Certifying the spin gap of the anion of 5-aminopentadienal in the Pariser–Parr–Pople model

The neutral parent is C₅H₇NO, with the SMILES NC=CC=CC=O. Its seven heavy atoms, numbered in that order, have one π orbital each, and the six bonds are 1–2–…–7. The Hamiltonian is H = −t Σ hᵢⱼ + Σ εᵢnᵢ + U Σ nᵢ↑nᵢ↓ + Σ Vᵢⱼ(nᵢ − zᵢ)(nⱼ − zⱼ), where hᵢⱼ = Σσ (c†ᵢσ cⱼσ + h.c.) hops along a bond. Here t = 2.4 eV and U = 11.13 eV. The site energy εᵢ is −10 eV on nitrogen 1, −4 eV on oxygen 7, and 0 elsewhere. The core charge zᵢ is 2 on atom 1, and 1 elsewhere. The geometry is idealized as flat, with bonds of 1.4 Å and 120° angles; 1–2–3–4, 2–3–4–5, 3–4–5–6 and 4–5–6–7 are trans. The last sum has each pair of atoms once. At r Å apart, Vᵢⱼ is the Mataga–Nishimoto form U/(1 + Ur/14.4) rounded to 0.01 eV, which at the shortest distances gives 5.35 eV at 1.40 Å, 3.87 eV at 2.425 Å and 2.88 eV at 3.70 Å.

For nine π electrons in this finite lattice model, E(S) is the lowest energy with total spin S. Which spin lies lowest, and by how much?

Bounds are rounded outwards (lower ones down, upper ones up). Gaps and percentages come from the rounded numbers.

The Hückel levels are −10.576, −5.435, −3.807, −1.780, 0.586, 2.752 and 4.260 eV, so nine free electrons leave an open shell, with one in the orbital at 0.586 eV. Atom by atom, the frontier orbital is (0.13, −0.56, 0.01, 0.56, −0.15, −0.52, 0.27) at 0.586 eV.

S | multiplets | free electrons | E(S) ≤ (numerical eigenvector)
1/2 | 490 | −42.61 | −15.862
3/2 | 224 | −38.08 | −13.048
5/2 | 21 | −30.01 | −8.259

The trial states suggest Δ = E(3/2) − E(1/2) ≈ 2.814 eV, but a positive lower bound on Δ needs a lower bound on E(3/2) above −15.862 eV. We minimize ⟨H⟩ over moments for which ⟨A†B⟩ is a positive semidefinite matrix, and verify the dual solution in interval arithmetic. The sector enters as ⟨A†Z⟩ = 0 for Z = Σnᵢ − 9 and the total Sᶻ − S and S⁺, which annihilate a multiplet's top state. Operators that lead to an impossible sector are set to annihilate the state. Rung 0 draws A and B from 1, cᵢσ, nᵢ, nᵢ↑nᵢ↓, cᵢ↑cᵢ↓ and the spins Sᵢ, and each later rung adds a family, all together with adjoints, spin-rotated images and i ↔ j.

rung | added | moments | seconds | E(1/2) ≥ | E(3/2) ≥ | Δ ≥ | Δ ≤
0 | – | 294 and 294 | 0.4 | −20.963 | −16.692 | −0.830 | 7.915
1 | nᵢ↓cᵢ↑ on the 7 atoms | 420 and 420 | 0.5 | −17.426 | −14.437 | 1.425 | 4.378
2 | c†c and cc on all 21 pairs (the D, Q and G conditions) | 2100 and 2100 | 40 | −15.964 | −13.051 | 2.811 | 2.916
3 | Sᶻᵢcⱼ↑ + S⁻ᵢcⱼ↓ on the 6 bonds | 2330 and 2330 | 44 | −15.960 | −13.051 | 2.811 | 2.912
4 | nᵢcⱼ↑ on the 6 bonds | 2750 and 2750 | 49 | −15.945 | −13.051 | 2.811 | 2.897
5 | c†ⱼ↓cᵢ↑cᵢ↓ on the 6 bonds | 3320 and 3320 | 60 | −15.927 | −13.050 | 2.812 | 2.879
6 | Sᶻᵢcₖ↑ + S⁻ᵢcₖ↓ on the 5 pairs i, k two bonds apart | 3904 and 3904 | 90 | −15.916 | −13.050 | 2.812 | 2.868

Rung 1 is the first to prove Δ > 0, and the last bracket is 2.0% as wide as the expected gap. For the other spins, a certified diagonalization gives E(5/2) ≥ −8.260 eV. So the ground state is a doublet, and these bounds put every other spin at least 2.812 eV higher. Here the sectors are small enough for verified Cholesky factorizations of H − E. With the numerical eigenvectors they give −15.8630 ≤ E(1/2) ≤ −15.8629 eV and −13.0484 ≤ E(3/2) ≤ −13.0483 eV, so 2.8145 ≤ Δ ≤ 2.8147 eV. The differences of each rung's two lower bounds, 2.989, 2.913, 2.909, 2.894, 2.877 and 2.866 eV from rung 1 on, are only estimates. At rung 2, a rotation-invariant mixture with only ⟨S²⟩ ≥ 15/4 has 854 moments and gives E(3/2) ≥ −13.464 eV, a loss of 0.413 eV. Keeping Sᶻ = 3/2 but dropping the condition on S⁺ gives −13.051 eV, with no loss at these digits.

Some uncertified moments at rung 6, beside the trial states', are:

moment | S = 1/2, optimum | S = 1/2, trial | S = 3/2, optimum | S = 3/2, trial
⟨Sᶻ₁⟩ | 0.033 | 0.033 | 0.075 | 0.075
⟨Sᶻ₂⟩ | 0.204 | 0.205 | 0.395 | 0.395
⟨Sᶻ₃⟩ | −0.074 | −0.078 | 0.290 | 0.290
⟨Sᶻ₄⟩ | 0.183 | 0.192 | 0.114 | 0.114
⟨Sᶻ₅⟩ | −0.027 | −0.030 | 0.200 | 0.200
⟨Sᶻ₆⟩ | 0.122 | 0.122 | 0.292 | 0.292
⟨Sᶻ₇⟩ | 0.059 | 0.056 | 0.134 | 0.134
⟨h₁₂⟩ | 0.623 | 0.624 | 0.694 | 0.694
⟨h₂₃⟩ | 1.271 | 1.284 | 0.366 | 0.365
⟨h₃₄⟩ | 1.072 | 1.066 | 0.987 | 0.987
⟨h₄₅⟩ | 1.059 | 1.053 | 1.154 | 1.154
⟨h₅₆⟩ | 1.305 | 1.318 | 0.725 | 0.725
⟨h₆₇⟩ | 1.009 | 1.007 | 0.898 | 0.899
electrons per orbital at −3.807 | 1.934 | 1.936 | 1.873 | 1.872
electrons per orbital at −1.780 | 1.878 | 1.885 | 1.076 | 1.076
electrons per orbital at 0.586 | 1.006 | 1.002 | 1.024 | 1.024
electrons per orbital at 2.752 | 0.151 | 0.147 | 0.926 | 0.926
electrons per orbital at 4.260 | 0.083 | 0.080 | 0.156 | 0.156